Building a superpotential for an ion with a frozen exponential core, one function at a time

In the continuum in three dimensions, H = −½∇² + V(r) in atomic units, with V(r) = −2/r − 2(1/r + 6)e^(−12r). Bound the lowest level E with ℓ = 0 and with ℓ = 1 by factorizing H. Errors are relative to the binding energy.

Bounds are rounded outwards (lower ones down, upper ones up). Errors come from the printed numbers, unless stated otherwise.

For ℓ = 0 and any φ(r), let A = d/dr − 1/r + φ. On reduced radial functions H = ½A†A + L, where L = V + ½(φ′ + 2φ/r − φ²), so E ≥ inf L (Barta), as A†A ≥ 0. If the solution of Au = 0 has a finite norm and energy, it gives the upper bound ⟨L⟩. Maximizing inf L is a convex problem. Of 27 candidate terms, each step adds the one that does best and can be rounded and proved in interval arithmetic, with near ties going to the shorter formula. A few of the others, picked by rank, are compared with it, using unrounded and uncertified optima. The tables give each step's bounds, L at a few radii, and the time to round and prove the lower bound. Errors are measured from the middle of the node count's interval.

1. Alone, 1/(1 + r) leaves an error of 18%. Using e^(−r) instead would make it 1.5 times as large, and using 1/√r instead would make it 5.1 times as large. With φ = 4/(1 + r), L = −2/r + 4/(r(1 + r)) − 10/(1 + r)² − 2e^(−12r)/r − 12e^(−12r) ≥ −3.16, tightest at r ≈ 0.48. Here u = r (1 + r)⁻⁴.
2. Adding r e^(−5r) removes 56% of the error. That gain would be 71% as large with r/(0.04 + r²), 33% with e^(−r) and under 1% with a constant. With φ = 4.3/(1 + r) − 5.5r e^(−5r), L = −2/r + 4.3/(r(1 + r)) − 11.395/(1 + r)² − 8.25e^(−5r) + 13.75r e^(−5r) + 23.65r e^(−5r)/(1 + r) − 15.125r²e^(−10r) − 2e^(−12r)/r − 12e^(−12r) ≥ −2.89, tightest at r ≈ 0.098 and 0.60. Here u = r (1 + r)^(−4.3) exp(−0.22e^(−5r) − 1.1r e^(−5r)).
3. Adding r e^(−4r²) removes 32% of the error. That gain would be 29% as large with r/(0.25 + r²), 5.5% with r/√(4 + r²) and under 1% with a constant. With φ = 4.4/(1 + r) − 5r e^(−5r) − 0.55r e^(−4r²), φ′ = −4.4/(1 + r)² + (25r − 5)e^(−5r) + 0.55(8r² − 1)e^(−4r²) and L ≥ −2.82, tightest at r ≈ 0.15 and 0.59.
4. Adding e^(−r) removes 65% of the error. That gain would be 97% as large with r/√(4 + r²). With φ = 6.6/(1 + r) − 1.6r e^(−5r) − 0.87r e^(−4r²) − 2.515e^(−r), φ′ = −6.6/(1 + r)² + (8r − 1.6)e^(−5r) + 0.87(8r² − 1)e^(−4r²) + 2.515e^(−r) and L ≥ −2.725, tightest at r ≈ 0.073, 0.33 and 0.84.
5. Adding r/(0.25 + r²) removes 72% of the error. That gain would be 85% as large with r e^(−r). With φ = 9.3/(1 + r) − 1.6r e^(−5r) + 0.09r e^(−4r²) − 5.161e^(−r) − 0.347r/(0.25 + r²), φ′ = −9.3/(1 + r)² + (8r − 1.6)e^(−5r) + 0.09(1 − 8r²)e^(−4r²) + 5.161e^(−r) + 1.388(1 + 2r)(2r − 1)/(1 + 4r²)² and L ≥ −2.688, tightest at r ≈ 0.11, 0.41 and 1.1.

A validated node count gives −2.673845 < E < −2.673844.
step | lower | error | upper | error | L(0.06) | L(0.24) | L(0.5) | L(0.92) | L(2) | time
1 | −3.16 | 18% | −2.574 | 3.7% | −1.41 | −2.54 | −3.15 | −2.62 | −1.44 | 9 ms
2 | −2.89 | 8.1% | −2.614 | 2.2% | −2.47 | −2.63 | −2.86 | −2.67 | −1.55 | 40 ms
3 | −2.82 | 5.5% | −2.624 | 1.9% | −1.57 | −2.78 | −2.80 | −2.69 | −1.59 | 70 ms
4 | −2.725 | 1.9% | −2.6664 | 0.28% | −2.705 | −2.699 | −2.696 | −2.717 | −1.995 | 0.1 s
5 | −2.688 | 0.53% | −2.67358 | 0.0099% | −2.479 | −2.674 | −2.686 | −2.686 | −2.517 | 0.2 s

Refitting without one term multiplies the final unrounded error by 12 (1/(1 + r)), 3.2 (r e^(−5r)), 1.1 (r e^(−4r²)), 6.4 (e^(−r)) and 3.8 (r/(0.25 + r²)). At step 5 the dual optimum (uncertified), the lowest-energy distribution that these terms can't rule out, puts probabilities 0.1165, 0.6039 and 0.2796 at r ≈ 0.1097, 0.4177 and 1.099. Its ⟨r⟩ ≈ 0.572 and ⟨V⟩ ≈ −6.54 compare with the true 0.575 and −6.51.

For ℓ = 1, L = V + ½(φ′ + 4φ/r − φ²).

1. Alone, 1/(2 + r) leaves an error of 27%. Using 1/√r instead would make it 1.1 times as large, and using e^(−0.2r) instead would make it 1.5 times as large. With φ = 4/(2 + r), L = −2/r + 8/(r(2 + r)) − 10/(2 + r)² − 2e^(−12r)/r − 12e^(−12r) ≥ −0.636, tightest at r ≈ 1.7. Here u = r² (2 + r)⁻⁴.
2. Adding r e^(−2r) removes 61% of the error. That gain would be 98% as large with r/(0.25 + r²). With φ = 4.4/(2 + r) − 3.3r e^(−2r), L = −2/r + 8.8/(r(2 + r)) − 11.88/(2 + r)² − 8.25e^(−2r) + 3.3r e^(−2r) + 14.52r e^(−2r)/(2 + r) − 5.445r²e^(−4r) − 2e^(−12r)/r − 12e^(−12r) ≥ −0.554, tightest at r ≈ 2.3. Here u = r² (2 + r)^(−4.4) exp(−0.825e^(−2r) − 1.65r e^(−2r)).
3. Adding r e^(−0.25r²) removes 57% of the error. That gain would be 72% as large with r/√(100 + r²). With φ = 5.4/(2 + r) − 3.6r e^(−2r) − 0.28r e^(−0.25r²), φ′ = −5.4/(2 + r)² + 3.6(2r − 1)e^(−2r) + 0.14(r² − 2)e^(−0.25r²) and L ≥ −0.524, tightest at r ≈ 1.1 and 2.9.

A validated node count gives −0.50119 < E < −0.50118.
step | lower | error | upper | error | L(0.5) | L(1.4) | L(2.3) | L(3.6) | L(6) | time
1 | −0.636 | 27% | −0.418 | 17% | 0.760 | −0.613 | −0.602 | −0.478 | −0.323 | 20 ms
2 | −0.554 | 11% | −0.457 | 8.8% | −0.444 | −0.504 | −0.554 | −0.488 | −0.335 | 40 ms
3 | −0.524 | 4.6% | −0.4917 | 1.9% | −0.055 | −0.521 | −0.520 | −0.514 | −0.378 | 60 ms

These factorizations alone put the excitation energy between 2.149 and 2.197.